CH₃ torsion in 2-fluoro-5-methylfuran: the A–E splitting

The CH₃ group of 2-fluoro-5-methylfuran (SMILES Cc1ccc(F)o1) turns about its C–C bond. In cm⁻¹, on 2π-periodic functions,

H = −5.46 d²/dφ² + V, V = 448(1 − cos 3φ)/2 − 14(1 − cos 6φ)/2.

V was fitted to MP2/def2-TZVP energies along a relaxed scan, and F = 5.46 comes from the reduced moment of inertia; the rounded numbers define H.

H mixes the waves exp(imφ) only within a class of m modulo 3. Let E_A and E_E be the lowest levels for m ≡ 0 and m ≡ 1, and bound δ = E_E − E_A. All claims are about this model, not about experiment.

Bounds, including derived ones, are rounded outwards (lower ones down, upper ones up). Widths, ratios and the difference of two Ritz values come from the printed numbers.

With c = cos 3φ, V = 210 − 224c + 14c² ≥ 0. The positive function exp(bc) has local energy Hψ/ψ = V + 49.14(bc − b²(1 − c²)). At b = 1.3 that is 126.9534 − 160.118c + 97.0466c², least at c = 0.825, so by Barta's inequality both levels are at least 60.90.

In plane waves the diagonal is 5.46m² + 217, and m is coupled to m ± 3 by −112 and to m ± 6 by 3.5. For E_E keep the 5 waves m = −5, −2, 1, 4, 7, whose diagonal entries are 353.5, 238.84, 222.46, 304.36, 484.54. The lowest eigenvector of this block is about (0.223, 0.589, 0.683, 0.359, 0.091), and gives E_E ≤ 68.64.

Since V ≥ 0 and E_E ≤ 68.7, on the omitted waves H − E_E is at least the diagonal matrix 5.46m² − 68.7, which is 280.74 at m = −8, 477.3 at m = 10, 591.96 at m = −11 and 854.04 at m = 13, and larger beyond. Eliminating them (a Schur complement) therefore takes at most Σₘ H_am H_mb/(5.46m² − 68.7) from the block, as a matrix in a and b. The corners lose 112²/280.74 + 3.5²/591.96 = 44.703 at m = −5 and 112²/477.3 + 3.5²/854.04 = 26.296 at m = 7; the off-diagonal entries beside them lose −1.40 and −0.821, and the diagonal loses 0.0436 at m = −2 and 0.0257 at m = 4. With 66.23 subtracted from its diagonal, the lowered block has the positive pivots 242.6, 122.1, 56.38, 27.90, 1.0. So E_E ≥ 66.23.

Keeping more waves of least |m| in each class gives:

waves | E_A | E_E | δ | width/final δ | time
1 | ≤ 217.0 | ≤ 222.5 | no bound | – | 2 ms
3 | [31, 83] | [−54, 86] | [−137, 55] | 26000 | 7 ms
5 | [66.82, 68.13] | [66.23, 68.64] | [−1.9, 1.9] | 520 | 20 ms
7 | [67.320, 67.338] | [67.320, 67.363] | [−0.018, 0.043] | 8.3 | 30 ms
9 | [67.324449, 67.324522] | [67.33176, 67.33204] | [0.00723, 0.00760] | 0.050 | 40 ms
11 | [67.324460597, 67.324460662] | [67.33181591, 67.33181635] | [0.00735524, 0.00735576] | 7.1×10⁻⁵ | 60 ms

With 1 wave the omitted floor, 49.14 at |m| = 3, is not above the rounded upper bound 217, so E_A has no Schur bound. Barta's bound misses E_A by 6.4, or 870 times δ, and the Schur bound overtakes it with 5 waves. The two levels' brackets separate with 9 waves. The difference of two Ritz values is no bound: with 7 waves it is 0.025. For 2-fluoro-5-methylfuran the splitting is 220.50 to 220.53 MHz, 0.00135 of the free rotor's value 5.46 cm⁻¹.

Changing one thing at a time:

change | waves | E_A | δ | lower end/0.00735524
CD₃ (F = 2.83) | 15 | [48.935, 48.936] | [6.374×10⁻⁵, 6.375×10⁻⁵] | 0.00867
CT₃ (F = 1.95) | 17 | [40.778, 40.779] | [2.026×10⁻⁶, 2.027×10⁻⁶] | 0.000275
cos 6φ term dropped | 13 | [70.964, 70.965] | [0.00648167, 0.00648170] | 0.881
coefficient 448 lowered to 380 | 11 | [61.212, 61.213] | [0.01678, 0.01679] | 2.28
coefficient 448 raised to 520 | 13 | [73.279, 73.280] | [0.003243, 0.003244] | 0.441

Without the term in cos 6φ H is Mathieu's operator with q = 448/49.14 ≈ 9.11681. The deep-well formula 294.84·√(2/π)·q^(3/4)·exp(−4√q) gives 0.007017, which is 1.08 times the certified 0.00648167.

Gaps and ratios use the printed bounds unless stated. Intermediate decimals and uncertified values are each rounded from full precision. The final splitting is the row with 11 waves.